An exciton moving across a magnetic field

An electron and a hole with mass ratio m_h/m_e = 3 have pseudomomentum K = 0.5 across a field B = 0.5, which puts their guiding centres K/B = 1 apart. In units with reduced mass and Coulomb coupling 1, their relative motion has H = ½(p + A)² + (3/128)(x − 1)² + (3/128)y² − 1/r, with A = (−0.125y, 0.125x, 0). Enclose E, the lowest level with odd parity under z → −z, in the 3D continuum.

Bounds, including intermediate ones, are rounded outwards (lower ones down, upper ones up). Gaps and percentages come from the printed numbers.

Expanded, H = H₀ − 1/r with H₀ = ½p² + 0.03125ρ² − (3/64)x + 0.125L_z + 3/128, where ρ² = x² + y². Its normal modes have Ω⁴ − (5/32)Ω² + 0.002197 = 0, or Ω = 0.125 and 0.375, and motion along z is free. So its spectrum in the sector starts at E₀ = 0.25.

By the diamagnetic inequality in the half-space z > 0, 0.36(p + A)² − 1/r ≥ −0.125/0.72. The rest of H is at least 0.1197, so E ≥ −0.0540. Giving 0.29p² to the attraction puts its level n = 2 at −0.125/0.58. Then H₀ − 0.29p² has Ω⁴ − 0.08375Ω² + 1.129e-4 = 0, or Ω = 0.03702 and 0.2870; and a classical minimum of −0.01999, so it's at least 0.1420. Together, E ≥ −0.0736. From above, the trial function r e^(−λr) with nℓ, m = 2p, 0 has ⟨H⟩ = 0.5λ² − 0.5λ + 3/128 + 0.09375/λ², and λ = 0.83 gives E ≤ 0.0890.

To prove E ≥ ε, show that H − ε has no negative eigenvalue. For a share t of the kinetic energy, write H − ε = [t(p² + λ²)/2 − 1/r] + W. The bracket is diagonal in the Sturmians, which are Coulomb functions with the common exponent λ and ⟨1/r⟩ = 1. Its entries are tλn − 1, with n = radial nodes + ℓ + 1, so only the first few are negative. If W ≥ 0, then W ≥ WP(PWP)⁻¹PW for any projector P (Aronszajn), and with P on a few Sturmians that leaves a finite matrix. For one function φ, with w = ⟨s, Wφ⟩ on each Sturmian s, the determinant changes sign, so that one negative eigenvalue is lifted, if ⟨φ, Wφ⟩ + Σw²/(tλn − 1) < 0. Sturmians left out of a table have w = 0.

Take t = 0.45, λ = 0.9 and ε = −0.006. Then H₀ − 0.225p² has Ω⁴ − 0.1Ω² + 3.5156e-4 = 0, or Ω = 0.06040 and 0.3104; and a classical minimum of −9/1024, so it's at least 0.17661. That is at least ε + tλ²/2 = 0.17625, so W ≥ 0. For the single Sturmian φ with nℓ, m = 2p, 0, which L_z annihilates,
  Wφ = [0.99/r − 0.3755625 + 0.03125ρ² − (3/64)x]φ.
The table has each operator's element between s and φ at λ = 1. By scaling, w is their sum with the weights −0.3755625/0.9 ≈ −0.41729, 0.03125/0.9³ ≈ 0.042867 and −0.046875/0.9² ≈ −0.057870, plus 0.99 for s = φ.
s (nℓ, m) | overlap | ρ² | x | w | tλn − 1 | w²/(tλn − 1)
2p, 0 | 2 | 6 | 0 | 0.4126 | −0.19 | −0.8960
3p, 0 | −1 | −9 | 0 | 0.03149 | 0.215 | 0.004612
3d, 1 | 0 | 0 | −3√2/2 | 0.1228 | 0.215 | 0.07014
3d, −1 | 0 | 0 | 3√2/2 | −0.1228 | 0.215 | 0.07014
4p, 0 | 0 | 9√10/5 | 0 | 0.2440 | 0.62 | 0.09603
4d, 1 | 0 | 0 | √3/2 | −0.05012 | 0.62 | 0.0041
4d, −1 | 0 | 0 | −√3/2 | 0.05012 | 0.62 | 0.0041
4f, 0 | 0 | −12√10/5 | 0 | −0.3253 | 0.62 | 0.1707
5p, 0 | 0 | −3√5/5 | 0 | −0.05751 | 1.025 | 0.0032
5f, 0 | 0 | 6√5/5 | 0 | 0.1150 | 1.025 | 0.01290
The last column and ⟨φ, Wφ⟩ = 0.4126 add up to −0.047 < 0. That lifts the bracket's only negative entry, so E ≥ −0.006.

Now P takes all Sturmians with n ≤ N. The upper bound is Rayleigh–Ritz's in the same shells, with its own λ, and both are checked in interval arithmetic.
N | functions | λ | t | lower | upper | gap/binding | seconds, given λ
2 | 1 | 0.95 | 0.41 | −0.005 | 0.090 | 0.44 | 0.02
3 | 4 | 1.2 | 0.28 | 0.004 | 0.067 | 0.29 | 0.02
4 | 10 | 1 | 0.34 | 0.023 | 0.045 | 0.10 | 0.02
6 | 35 | 1 | 0.33 | 0.0317 | 0.0364 | 0.022 | 0.03
8 | 84 | 1.2 | 0.249 | 0.03398 | 0.03490 | 0.0043 | 0.1
11 | 220 | 1.2 | 0.248 | 0.034484 | 0.034577 | 4.3e-4 | 0.5
15 | 560 | 1.5 | 0.17 | 0.0345442 | 0.0345485 | 2.0e-5 | 2
The binding energy obeys 0.2154515 ≤ E₀ − E ≤ 0.2154558, and relative gaps use its lower end. The earlier lower bounds fall short of the best upper one by 41% (diamagnetic inequality), 50% (shared kinetic energy) and 19% (one-function projection).

Perturbation theory from −1/8 adds 51/128 at first order, and −1.65 (ℓ = 1), −0.1714 (ℓ = 2) and −0.975 (ℓ = 3) at second order. Its total, −2.52, is below the best lower bound by 1190% of the binding energy.

Keeping only the lowest angular momenta, at N = 11 and the same λ, with t searched afresh:
max ℓ | its weight in ψ at N = 15 (uncertified) | lower | upper
1 | 0.8689 | −0.011 | 0.076
2 | 0.0529 | 0.011 | 0.061
3 | 0.0621 | 0.0274 | 0.0416
4 | 0.0080 | 0.0305 | 0.0385
5 | 0.0058 | 0.0331 | 0.0359

The best Ritz function's moments (uncertified), with the first trial's in brackets, are ⟨1/r⟩ ≈ 0.341 (0.415), ⟨x²⟩ ≈ 2.06 (2.18), ⟨y²⟩ ≈ 1.63 (2.18), ⟨z²⟩ ≈ 11.3 (6.53), ⟨x⟩ ≈ 0.613 (0) and ⟨L_z⟩ ≈ −0.0480 (0).

Varying K/B, which leaves E₀ the same:
K/B | binding at least | at most
0.1 | 0.22466 | 0.22468
0.6 | 0.22135 | 0.22137
1 | 0.21545 | 0.21546
1.3 | 0.20929 | 0.20933

The sector's lowest level of H + gx is concave in g, and its slope is the mean ⟨x⟩. So the chords between lower bounds at ±g and E ≤ 0.0345485 enclose that mean.
g | lower at g | lower at −g | mean ≥ | ≤
0.01 | 0.0399857 | 0.0277055 | 0.54 | 0.69
0.001 | 0.0351502 | 0.0339233 | 0.601 | 0.626
0.0001 | 0.0346054 | 0.0344828 | 0.569 | 0.657
The exciton's velocity is dE/dK = 0.09375·(1 − ⟨x⟩), so 0.0350 ≤ dE/dK ≤ 0.0375, against 0.09375 without the field.